Intermediate Hamiltonians for the field of a Gaussian charge

In the continuum in three dimensions, H = −½∇² + V(r) in atomic units, with V(r) = −erf(0.25r)/r. Bound the lowest level E with ℓ = 2 and with ℓ = 3, by splitting off a solvable Coulomb Hamiltonian H₀ and projecting the rest on N functions. Errors, in brackets, are relative to the binding energy.

Bounds are rounded outwards (lower ones down, upper ones up), and the Sturmians' κ and Z in the safe direction. Errors come from the printed numbers.

Write H = H₀ + W with W > 0. By Cauchy–Schwarz, W ≥ Σ|i⟩(B⁻¹)ᵢⱼ⟨j| for any N functions, where Bᵢⱼ = ⟨i|1/W|j⟩. Bazley takes H₀'s lowest eigenstates, so the levels are bounded below by those of an N×N matrix, but capped at the first level of H₀ that is left out. Ritz's upper bound uses ⟨i|W|j⟩ in place of B⁻¹. Integrals and eigenvalues are enclosed in interval arithmetic, and errors are measured from the middle of a validated node count's interval. The tables give that matrix's lowest eigenvalue, the cap, and the resulting bounds.

For ℓ = 2, −0.053081482 < E < −0.053081481, and the next level is between −0.03002 and −0.03001. The base potential −1.05/r leaves W = 1.05/r − erf(0.25r)/r. H₀'s levels begin −49/800, −441/12800 and −0.02205, and its first two reduced radial functions are r³e^(−7r/20) and (1 − 7r/80)r³e^(−21r/80). In the first, ⟨1/W⟩ ≈ 185.2682, whose inverse 0.00539758 replaces ⟨W⟩ ≈ 0.00997426. For N = 2, with normalized functions, B ≈ [[185.268, −73.3391], [−73.3391, 394.470]] and B⁻¹ ≈ [[0.00582639, 0.00108323], [0.00108323, 0.00273644]].
N | matrix's lowest | cap | lower | Ritz | lower, next level
1 | −0.05585 | −441/12800 | −0.0559 (5.3%) | −0.0512 (3.5%) | −0.0345 (15%)
2 | −0.05547 | −0.02205 | −0.0555 (4.6%) | −0.05208 (1.9%) | −0.0317 (5.6%)
3 | −0.05533 | −49/3200 | −0.0554 (4.4%) | −0.05226 (1.5%) | −0.0315 (4.9%)
4 | −0.05526 | −9/800 | −0.0553 (4.2%) | −0.05234 (1.4%) | −0.0314 (4.6%)
6 | −0.05520 | −49/7200 | −0.0552 (4.0%) | −0.05240 (1.3%) | −0.0314 (4.6%)

The deeper base −2.9/r, tuned for N = 6, has the levels −841/1800, −841/3200 and −0.1682. In its lowest state, ⟨1/W⟩ ≈ 1.739597, whose inverse 0.574846 replaces ⟨W⟩ ≈ 0.713964. For N = 2, with normalized functions, B ≈ [[1.739597, −0.6585857], [−0.6585857, 3.761416]] and B⁻¹ ≈ [[0.615655, 0.107795], [0.107795, 0.284731]].
N | matrix's lowest | cap | lower | Ritz | lower, next level
1 | 0.1076 | −841/3200 | −0.263 (395%) | 0.247 (565%) | −0.263 (776%)
2 | −0.03981 | −0.1682 | −0.169 (218%) | −0.0317 (40%) | −0.169 (463%)
3 | −0.052524 | −841/7200 | −0.1169 (120%) | −0.05212 (1.8%) | −0.1169 (289%)
4 | −0.05307936 | −841/9800 | −0.0859 (62%) | −0.053065 (0.031%) | −0.0859 (186%)
6 | −0.05308296 | −841/16200 | −0.0530830 (0.0029%) | −0.0530782 (0.0062%) | −0.0520 (73%)
The cap sets the lower bound on E at N = 1, 2, 3 and 4.

Bound Coulomb states are not complete, but the Sturmians Sₙ, which are r³ e^(−κr) times Laguerre polynomials orthonormal in the weight 1/r, are. With a base −Z/r, they make H₀ + ½κ² diagonal, with entries κ(n + 3) − Z for n = 0, 1, …. Projecting W on Sₙ/r then proves E ≥ −½κ² if that diagonal plus B⁻¹ is positive, and no omitted entry is negative. Any Z ≥ 1 keeps W positive, and Z is taken about as large as the omitted entries allow. The Ritz column uses its own κ, at which −½κ² is its result. For N = 1, κ = 0.32646 and Z = 1.3 give the entries −0.32062 and 0.00584, and B⁻¹ ≈ 0.3206284 lifts the first to 8.4×10⁻⁶. For N = 2, κ = 0.32595 and Z = 1.62 give the entries −0.64215, −0.3162 and 0.00975. Then B ≈ [[1.5539488, −0.073637905], [−0.073637905, 1.5115449]], and the sum [[0.0028609, 0.031423], [0.031423, 0.34691]] has determinant 5.1×10⁻⁶.
N | κ | Z | lower | Sturmian Ritz | time
1 | 0.32646 | 1.3 | −0.05329 (0.39%) | −0.05248 (1.1%) | 0.1 s
2 | 0.32595 | 1.62 | −0.053122 (0.076%) | −0.05288 (0.38%) | 0.3 s
3 | 0.325848 | 1.95 | −0.0530885 (0.013%) | −0.053017 (0.12%) | 0.5 s
4 | 0.3258338 | 2.2 | −0.0530839 (0.0046%) | −0.053065 (0.031%) | 0.7 s
6 | 0.32582729 | 2.9 | −0.05308172 (0.00045%) | −0.05308080 (0.0013%) | 1.1 s
From below, six Sturmians beat the best result with six bound states.

For ℓ = 3, −0.031157291 < E < −0.031157290, and the next level is between −0.019930 and −0.019929. With the base −1.05/r, H₀'s levels begin −441/12800, −0.02205 and −49/3200, and its first two reduced radial functions are r⁴e^(−21r/80) and (1 − 21r/400)r⁴e^(−21r/100). In the first, ⟨1/W⟩ ≈ 341.601, whose inverse 0.00292739 replaces ⟨W⟩ ≈ 0.00341861. For N = 2, with normalized functions, B ≈ [[341.6008, −102.3101], [−102.3101, 599.1206]] and B⁻¹ ≈ [[0.00308519, 0.000526848], [0.000526848, 0.00175908]].
N | matrix's lowest | cap | lower | Ritz | lower, next level
1 | −0.031526 | −0.02205 | −0.03153 (1.2%) | −0.03103 (0.41%) | −0.0221 (11%)
2 | −0.031393 | −49/3200 | −0.03140 (0.78%) | −0.031107 (0.16%) | −0.02027 (1.7%)
3 | −0.031353 | −9/800 | −0.03136 (0.65%) | −0.031120 (0.12%) | −0.02017 (1.2%)
4 | −0.031334 | −441/51200 | −0.03134 (0.59%) | −0.031126 (0.10%) | −0.02013 (1.0%)
6 | −0.031317 | −0.0055125 | −0.03132 (0.52%) | −0.031130 (0.088%) | −0.02010 (0.86%)

The deeper base −2.4/r, tuned for N = 6, has the levels −0.18, −0.1152 and −0.08. In its lowest state, ⟨1/W⟩ ≈ 5.27683, whose inverse 0.189508 replaces ⟨W⟩ ≈ 0.218904. For N = 2, with normalized functions, B ≈ [[5.27683, −1.63276], [−1.63276, 9.33970]] and B⁻¹ ≈ [[0.200345, 0.0350242], [0.0350242, 0.113193]].
N | matrix's lowest | cap | lower | Ritz | lower, next level
1 | 0.00951 | −0.1152 | −0.1152 (270%) | 0.0390 (225%) | −0.1152 (478%)
2 | −0.02760 | −0.08 | −0.0800 (157%) | −0.0256 (18%) | −0.0800 (301%)
3 | −0.031027 | −72/1225 | −0.0588 (89%) | −0.03090 (0.83%) | −0.0588 (195%)
4 | −0.031157671 | −0.045 | −0.0450 (44%) | −0.0311553 (0.0064%) | −0.0450 (126%)
6 | −0.031157973 | −0.0288 | −0.03115798 (0.0022%) | −0.0311559 (0.0045%) | −0.0288 (45%)
The cap sets the lower bound on E at N = 1, 2, 3 and 4.

With Sturmians, the entries are κ(n + 4) − Z. For N = 1, κ = 0.249676 and Z = 1.24 give the entries −0.241296 and 0.00838, and B⁻¹ ≈ 0.2412974 lifts the first to 1.4×10⁻⁶. For N = 2, κ = 0.249647 and Z = 1.49 give the entries −0.491412, −0.241765 and 0.007882. Then B ≈ [[2.0348890, −0.010593468], [−0.010593468, 2.0213921]], and the sum [[0.00002870, 0.002575], [0.002575, 0.2530]] has determinant 6.3×10⁻⁷.
N | κ | Z | lower | Sturmian Ritz | time
1 | 0.249676 | 1.24 | −0.031170 (0.041%) | −0.0311488 (0.027%) | 60 ms
2 | 0.249647 | 1.49 | −0.0311619 (0.015%) | −0.0311508 (0.021%) | 0.2 s
3 | 0.2496363 | 1.74 | −0.0311592 (0.0061%) | −0.0311528 (0.014%) | 0.3 s
4 | 0.2496321 | 1.99 | −0.03115810 (0.0026%) | −0.0311543 (0.0096%) | 0.5 s
6 | 0.24962964 | 2.4 | −0.03115748 (0.00061%) | −0.03115634 (0.0031%) | 0.8 s
From below, six Sturmians beat the best result with six bound states.